Kambe's coupling scheme for a Heisenberg magnet on a graph of six sites and twelve bonds

Site i has spin sᵢ and spin vector Sᵢ (ħ = 1). Find the lowest eigenvalue E₀, and the fields h at which the magnetization jumps when −hΣᵢ Sᵢᶻ is added, for
  (a) H = 3S₁·S₄ + 3S₁·S₅ + 3S₁·S₆ + 3S₂·S₄ + 3S₂·S₅ + 3S₂·S₆ + 3S₃·S₄ + 3S₃·S₅ + 3S₃·S₆ + 2S₄·S₅ + 5S₄·S₆ + 5S₅·S₆, with spin 1 on sites 1, 2 and 3; 1/2 on sites 4, 5 and 6
  (b) H = 3S₁·S₄ + 3S₁·S₅ + 3S₁·S₆ + 3S₂·S₄ + 3S₂·S₅ + 3S₂·S₆ + 3S₃·S₄ + 3S₃·S₅ + 3S₃·S₆ + 6S₄·S₅ + 2S₄·S₆ + 2S₅·S₆, with spin 1/2 on sites 1, 2 and 3; 1 on sites 4, 5 and 6
  (c) H = S₁·S₄ + S₁·S₅ + S₁·S₆ + S₂·S₄ + S₂·S₅ + S₂·S₆ + S₃·S₄ + S₃·S₅ + S₃·S₆ + 6S₄·S₅ + S₄·S₆ + S₅·S₆, with all spins 1/2
  (d) H = 3S₁·S₄ + 3S₁·S₅ + 3S₁·S₆ + 3S₂·S₄ + 3S₂·S₅ + 3S₂·S₆ + 3S₃·S₄ + 3S₃·S₅ + 3S₃·S₆ + 6S₄·S₅ + S₄·S₆ + S₅·S₆, with all spins 1/2

(a) Let A = S₂ + S₃, B = S₁ + A, C = S₄ + S₅, D = C + S₆, S = B + D. Then
  H = 2S₄·S₅ + 5C·S₆ + 3B·D = −(3/2)B² − (3/2)C² + D² + (3/2)S² − 27/8.
These squares commute, a group of spin p has the square p(p + 1), and only the triangle rule ties their spins. For each spin of each group, keep the least sum of the terms within it, with the spins of its two parts that reach it:
  For A, spin 0 gives 0; 1 gives 0; 2 gives 0
  For B, spin 0 from (1, 1) gives 0; 1 from (1, 0) gives −3; 2 from (1, 1) gives −9; 3 from (1, 2) gives −18
  For C, spin 0 gives 0; 1 gives −3
  For D, spin 1/2 from (1, 1/2) gives −3 + 3/4 = −9/4; 3/2 from (1, 1/2) gives −3 + 15/4 = 3/4
  For S, spin 1/2 from (2, 3/2) gives −9 + 3/4 + 9/8 = −57/8; 3/2 from (3, 3/2) gives −18 + 3/4 + 45/8 = −93/8; 5/2 from (3, 1/2) gives −18 − 9/4 + 105/8 = −57/8; 7/2 from (3, 1/2) gives −18 − 9/4 + 189/8 = 27/8; 9/2 from (3, 3/2) gives −18 + 3/4 + 297/8 = 159/8

So E₀ = −93/8 − 27/8 = −15, at total spin 3/2. Minimizing each square separately would give −45/2, 50% too low. The slopes of the lower convex hull of the last line are the fields: the magnetization jumps to 5/2 at h = 9/2, to 7/2 at h = 21/2 and to 9/2 at h = 33/2.

(b) With the same groups,
  H = 6S₄·S₅ + 2C·S₆ + 3B·D = −(3/2)B² + 2C² − (1/2)D² + (3/2)S² − 14.
The least partial sums are
  For A, spin 0 gives 0; 1 gives 0
  For B, spin 1/2 from (1/2, 0) gives −9/8; 3/2 from (1/2, 1) gives −45/8
  For C, spin 0 gives 0; 1 gives 4; 2 gives 12
  For D, spin 0 from (1, 1) gives 4; 1 from (0, 1) gives −1; 2 from (1, 1) gives 4 − 3 = 1; 3 from (2, 1) gives 12 − 6 = 6
  For S, spin 1/2 from (3/2, 1) gives −45/8 − 1 + 9/8 = −11/2; 3/2 from (3/2, 1) gives −45/8 − 1 + 45/8 = −1; 5/2 from (3/2, 1) gives −45/8 − 1 + 105/8 = 13/2; 7/2 from (3/2, 2) gives −45/8 + 1 + 189/8 = 19; 9/2 from (3/2, 3) gives −45/8 + 6 + 297/8 = 75/2

So E₀ = −11/2 − 14 = −39/2, at total spin 1/2. Minimizing each square separately would give −49/2, 26% too low. The magnetization jumps to 3/2 at h = 9/2, to 5/2 at h = 15/2, to 7/2 at h = 25/2 and to 9/2 at h = 37/2.

(c) With the same groups,
  H = 6S₄·S₅ + C·S₆ + B·D = −(1/2)B² + (5/2)C² + (1/2)S² − 39/8.
The least partial sums are
  For A, spin 0 gives 0; 1 gives 0
  For B, spin 1/2 from (1/2, 0) gives −3/8; 3/2 from (1/2, 1) gives −15/8
  For C, spin 0 gives 0; 1 gives 5
  For D, spin 1/2 from (0, 1/2) gives 0; 3/2 from (1, 1/2) gives 5
  For S, spin 0 from (1/2, 1/2) gives −3/8; 1 from (3/2, 1/2) gives −15/8 + 1 = −7/8; 2 from (3/2, 1/2) gives −15/8 + 3 = 9/8; 3 from (3/2, 3/2) gives −15/8 + 5 + 6 = 73/8

So E₀ = −7/8 − 39/8 = −23/4, at total spin 1. Minimizing each square separately would give −27/4, 17% too low. The magnetization jumps to 2 at h = 2 and to 3 at h = 8.

(d) With the same groups,
  H = 6S₄·S₅ + C·S₆ + 3B·D = −(3/2)B² + (5/2)C² − D² + (3/2)S² − 39/8.
The least partial sums are
  For A, spin 0 gives 0; 1 gives 0
  For B, spin 1/2 from (1/2, 0) gives −9/8; 3/2 from (1/2, 1) gives −45/8
  For C, spin 0 gives 0; 1 gives 5
  For D, spin 1/2 from (0, 1/2) gives −3/4; 3/2 from (1, 1/2) gives 5 − 15/4 = 5/4
  For S, spin 0 from (3/2, 3/2) gives −45/8 + 5/4 = −35/8; 1 from (3/2, 1/2) gives −45/8 − 3/4 + 3 = −27/8; 2 from (3/2, 1/2) gives −45/8 − 3/4 + 9 = 21/8; 3 from (3/2, 3/2) gives −45/8 + 5/4 + 18 = 109/8

So E₀ = −35/8 − 39/8 = −37/4, at total spin 0. Minimizing each square separately would give −57/4, 54% too low. The magnetization jumps to 1 at h = 1, to 2 at h = 6 and to 3 at h = 11.